Positive operators on two qubits: is AB + BA ≥ 0?

X, Y, Z are Pauli matrices, and a string is a product of them. Show that A and B are nonnegative, and decide whether AB + BA ≥ 0, as it would be for numbers.
  (a) A = 3 + 2X₁ − 2Z₁; B = 6 + 2X₁ + 4X₁X₂
  (b) A = 7 − 4X₁ + 4Z₁; B = 5 + 3X₁ + X₁X₂
  (c) A = 3 + X₁ + Z₁; B = 5 − X₁ + 4X₁X₂
  (d) A = 5 − X₁ − 4Z₁; B = 7 − 3X₁ − 4X₁X₂

Bounds are rounded outwards (lower ones down, upper ones up).

(a) A sum Σ aP of mutually anticommuting strings squares to Σ a², so it is at least −√(Σ a²). Splitting the terms into such groups,
  2X₁ − 2Z₁ ≥ −√(4 + 4) = −2√2
and A ≥ 3 − 2√2 ≥ 0.17. Likewise
  2X₁ + 4X₁X₂ ≥ −6 (term by term)
and B ≥ 0. If A and B commuted, that would settle it. But AB − BA = −8iY₁ − 16iY₁X₂.

Anticommuting pairs drop out of the symmetric product: AB + BA = 44 + 16X₂ + 36X₁ − 24Z₁ + 24X₁X₂. The question is whether M = AB + BA = 44 + 4H is nonnegative, where H = 4X₂ + 9X₁ − 6Z₁ + 6X₁X₂.

Take these blocks side by side (unnormalized, with Z = 1 on ↑):
  3|↑⟩ − 2|↓⟩ on site 1, with ⟨X₁⟩ = −12/13, ⟨Z₁⟩ = 5/13
  |↑⟩ + |↓⟩ on site 2, with ⟨X₂⟩ = 1
A term's mean is the product of its parts' means in the blocks. This gives ⟨H⟩ = 4 + 9·(−12/13) − 6·(5/13) + 6·(−12/13) = −158/13 ≤ −12.1538. Then ⟨M⟩ = 44 + 4·(−158/13) = −60/13 ≤ −4.6153, so the inequality is false. M's least eigenvalue (uncertified) is about −4.622.

(b) Grouping the terms,
  −4X₁ + 4Z₁ ≥ −√(16 + 16) = −4√2
and A ≥ 7 − 4√2 ≥ 1.34. Likewise
  3X₁ + X₁X₂ ≥ −4 (term by term)
and B ≥ 1. But AB − BA = 24iY₁ + 8iY₁X₂.

Now AB + BA = 46 − 8X₂ + 2X₁ + 40Z₁ + 14X₁X₂. The question is whether M = AB + BA = 46 + 2H is nonnegative, where H = −4X₂ + X₁ + 20Z₁ + 7X₁X₂.

Take these blocks side by side:
  |↑⟩ − 5|↓⟩ on site 1, with ⟨X₁⟩ = −5/13, ⟨Z₁⟩ = −12/13
  |↑⟩ + |↓⟩ on site 2, with ⟨X₂⟩ = 1
This gives ⟨H⟩ = −4 − 5/13 + 20·(−12/13) + 7·(−5/13) = −332/13 ≤ −25.5384. Then ⟨M⟩ = 46 + 2·(−332/13) = −66/13 ≤ −5.0769, so the inequality is false. M's least eigenvalue is about −5.081.

(c) Grouping the terms,
  X₁ + Z₁ ≥ −√(1 + 1) = −√2
and A ≥ 3 − √2 ≥ 1.58. Likewise
  −X₁ + 4X₁X₂ ≥ −5 (term by term)
and B ≥ 0. But AB − BA = −2iY₁ + 8iY₁X₂.

Now AB + BA = 28 + 8X₂ + 4X₁ + 10Z₁ + 24X₁X₂. The question is whether M = AB + BA = 28 + 2H is nonnegative, where H = 4X₂ + 2X₁ + 5Z₁ + 12X₁X₂.

Take the state:
  3|↑↑⟩ − 3|↑↓⟩ + 5|↓↑⟩ − 5|↓↓⟩ on sites 1 and 2, with ⟨X₁⟩ = 15/17, ⟨Z₁⟩ = −8/17, ⟨X₂⟩ = −1, ⟨X₁X₂⟩ = −15/17
This gives ⟨H⟩ = 4·(−1) + 2·(15/17) + 5·(−8/17) + 12·(−15/17) = −258/17 ≤ −15.1764. Then ⟨M⟩ = 28 + 2·(−258/17) = −40/17 ≤ −2.3529, so the inequality is false. M's least eigenvalue is about −2.361.

(d) Grouping the terms,
  −X₁ − 4Z₁ ≥ −√(1 + 16) = −√17
and A ≥ 5 − √17 ≥ 0.87. Likewise
  −3X₁ − 4X₁X₂ ≥ −7 (term by term)
and B ≥ 0. But AB − BA = 24iY₁ + 32iY₁X₂.

Now AB + BA = 76 + 8X₂ − 44X₁ − 56Z₁ − 40X₁X₂. The question is whether M = AB + BA = 76 + 4H is nonnegative, where H = 2X₂ − 11X₁ − 14Z₁ − 10X₁X₂.

Take these blocks side by side:
  2|↑⟩ + |↓⟩ on site 1, with ⟨X₁⟩ = 4/5, ⟨Z₁⟩ = 3/5
  |↑⟩ + |↓⟩ on site 2, with ⟨X₂⟩ = 1
This gives ⟨H⟩ = 2 − 11·(4/5) − 14·(3/5) − 10·(4/5) = −116/5 = −23.2. Then ⟨M⟩ = 76 + 4·(−23.2) = −16.8, so the inequality is false. M's least eigenvalue is about −16.955.